Bound states of a network with ten attractive vertices and three leads

The wires are AB, AD, BE, EF, EH, FI, HI, HK, JL of length 1; BC, DG, HJ, IK of length 2. Half-infinite leads start at B, G and K. A continuous ψ has the energy ∫ψ′² + Σαψ(vertex)², with α = −3/2 at B, C and K; α = −1 at G, J and L; α = −1/2 at A, D, F and H; α = 0 at E and I. Count the levels λ = −κ² below the continuum, and bound them.

Bounds on λ and κ are rounded outwards (lower ones down, upper ones up), and for the supersolution κ coth κℓ is rounded down and κ/sinh κℓ up. Percentages and factors come from the printed bounds, and are rounded up.

For given vertex values, named after the vertices, the least energy is approached with ψ linear on the wires and nearly constant on the leads:

3A²/2 + B² − C² + D² + 3E² + 3F²/2 − G²/2 + 3H² + 5I²/2 + J²/2 − 2AB − 2AD − BC − 2BE − DG − 2EF − 2EH − 2FI − 2HI − HJ − 2HK − IK − 2JL
= −(C + B/2)² − (1/2)(G + D)² + (3/2)(D − 2A/3)² + (5/6)(A − 6B/5)² + (1/20)(B − 20E)² − 17(E + F/17 + H/17)² + (53/34)(F + 2H/53 − 34I/53)² + (197/106)(I − 102H/197 − 53K/197)² − (53/394)(K + 496H/53)² + (760/53)(H − 53J/1520)² + (1467/3040)(J − 3040L/1467)² − (3040/1467)L².

With five negative squares, there are exactly five negative levels.

Cutting every wire at its midpoint lowers all levels, and forcing ψ = 0 at a vertex's neighbours raises the lowest. Either way, each attractive vertex is left at the centre of a star, whose κ solves one equation.

vertex | cut star | pinned star
A, F | κ[2 tanh(κ/2)] = 1/2, κ ≤ 0.723 | unbound: Σ1/ℓ = 2 ≥ 1/2
B | κ[1 + 2 tanh(κ/2) + tanh(κ)] = 3/2, κ ≤ 0.672 | unbound: Σ1/ℓ = 5/2 ≥ 3/2
C | κ[tanh(κ)] = 3/2, κ ≤ 1.622 | κ[coth(2κ)] = 3/2, κ ≥ 1.49
D | κ[tanh(κ/2) + tanh(κ)] = 1/2, κ ≤ 0.602 | unbound: Σ1/ℓ = 3/2 ≥ 1/2
G | κ[1 + tanh(κ)] = 1, κ ≤ 0.64 | κ[1 + coth(2κ)] = 1, κ ≥ 0.398
H | κ[3 tanh(κ/2) + tanh(κ)] = 1/2, κ ≤ 0.456 | unbound: Σ1/ℓ = 7/2 ≥ 1/2
J | κ[tanh(κ/2) + tanh(κ)] = 1, κ ≤ 0.888 | unbound: Σ1/ℓ = 3/2 ≥ 1
K | κ[1 + tanh(κ/2) + tanh(κ)] = 3/2, κ ≤ 0.752 | unbound: Σ1/ℓ = 3/2 ≥ 3/2
L | κ[tanh(κ/2)] = 1, κ ≤ 1.544 | unbound: Σ1/ℓ = 1 ≥ 1

So −2.64 ≤ λ₁ ≤ −2.22.

For given vertex values, the least energy plus κ²∫ψ² is a quadratic form. Its matrix Q has the diagonal α + κ×(leads) + Σκ coth κℓ and the off-diagonals −κ/sinh κℓ. At κ = 1.5, (κ coth κℓ, κ/sinh κℓ) is (1.657, 0.705) for ℓ = 1; (1.507, 0.150) for ℓ = 2. Rounded down and applied to (1, 1, 22, 1, 1, 1, 1, 1, 1, 1, 1, 2), Q gives

A: 2.814×1 − 0.705×(1 + 1) = 1.404
B: 4.821×1 − 0.705×(1 + 1) − 0.150×22 = 0.111
C: 0.007×22 − 0.150×1 = 0.004
D: 2.664×1 − 0.705×1 − 0.150×1 = 1.809
E: 4.971×1 − 0.705×(1 + 1 + 1) = 2.856
F: 2.814×1 − 0.705×(1 + 1) = 1.404
G: 2.007×1 − 0.150×1 = 1.857
H: 5.978×1 − 0.705×(1 + 1 + 1) − 0.150×1 = 3.713
I: 4.821×1 − 0.705×(1 + 1) − 0.150×1 = 3.261
J: 2.164×1 − 0.150×1 − 0.705×2 = 0.604
K: 3.164×1 − 0.705×1 − 0.150×1 = 2.309
L: 0.657×2 − 0.705×1 = 0.609

Such a positive vector with no negative row (a supersolution) makes Q positive semidefinite, so λ₁ ≥ −2.25. In general Q has one negative pivot for each level below −κ². Take the pivots from A to L.

At κ = 1.498 they are 2.81, 4.64, 0.00064, 2.43, 4.03, 2.69, 1.99, 5.84, 4.54, 2.16, 3.06, 0.425, and at 1.497 the negative one is C's −0.00035, so −2.2441 ≤ λ₁ ≤ −2.2410.
At κ = 1.159 they are 2.32, 3.38, −0.334, 1.79, 4.05, 2.16, 1.31, 4.75, 3.55, 1.58, 2.07, 0.00050, and at 1.158 the negative ones are C's −0.33 and L's −0.00087, so −1.3433 ≤ λ₂ ≤ −1.3409.
At κ = 0.581 they are 1.72, 1.49, −0.902, 0.637, 2.67, 1.38, 0.018, 2.75, 1.47, 0.730, −0.043, 1.52, and at 0.58 the negative ones are C's −0.90, K's −0.16 and L's −0.25, so −0.3376 ≤ λ₃ ≤ −0.3364.
At κ = 0.49 they are 1.66, 1.24, −0.997, 0.459, 2.31, 1.26, −0.326, 2.97, 1.62, 0.649, −0.083, 0.0061, and at 0.489 the negative ones are C's −1.0, G's −0.33, K's −0.088 and L's −0.057, so −0.24010 ≤ λ₄ ≤ −0.23912.
At κ = 0.15 they are 1.51, 0.525, −1.45, −0.189, 5.52, 1.34, −0.051, 6.85, 3.19, 0.483, −0.0038, 2.32, and at 0.149 the negative ones are C's −1.4, D's −0.19, G's −0.054, K's −0.015 and L's −0.86, so −0.02250 ≤ λ₅ ≤ −0.02220.

Against those upper bounds, κ² of the deepest cut stars overstates the binding energies by at most 18%, 78%, a factor of 2.4, a factor of 2.4 and a factor of 24, and the supersolution, with κ set just above the numerical ground state's, overstates the first by at most 0.41%.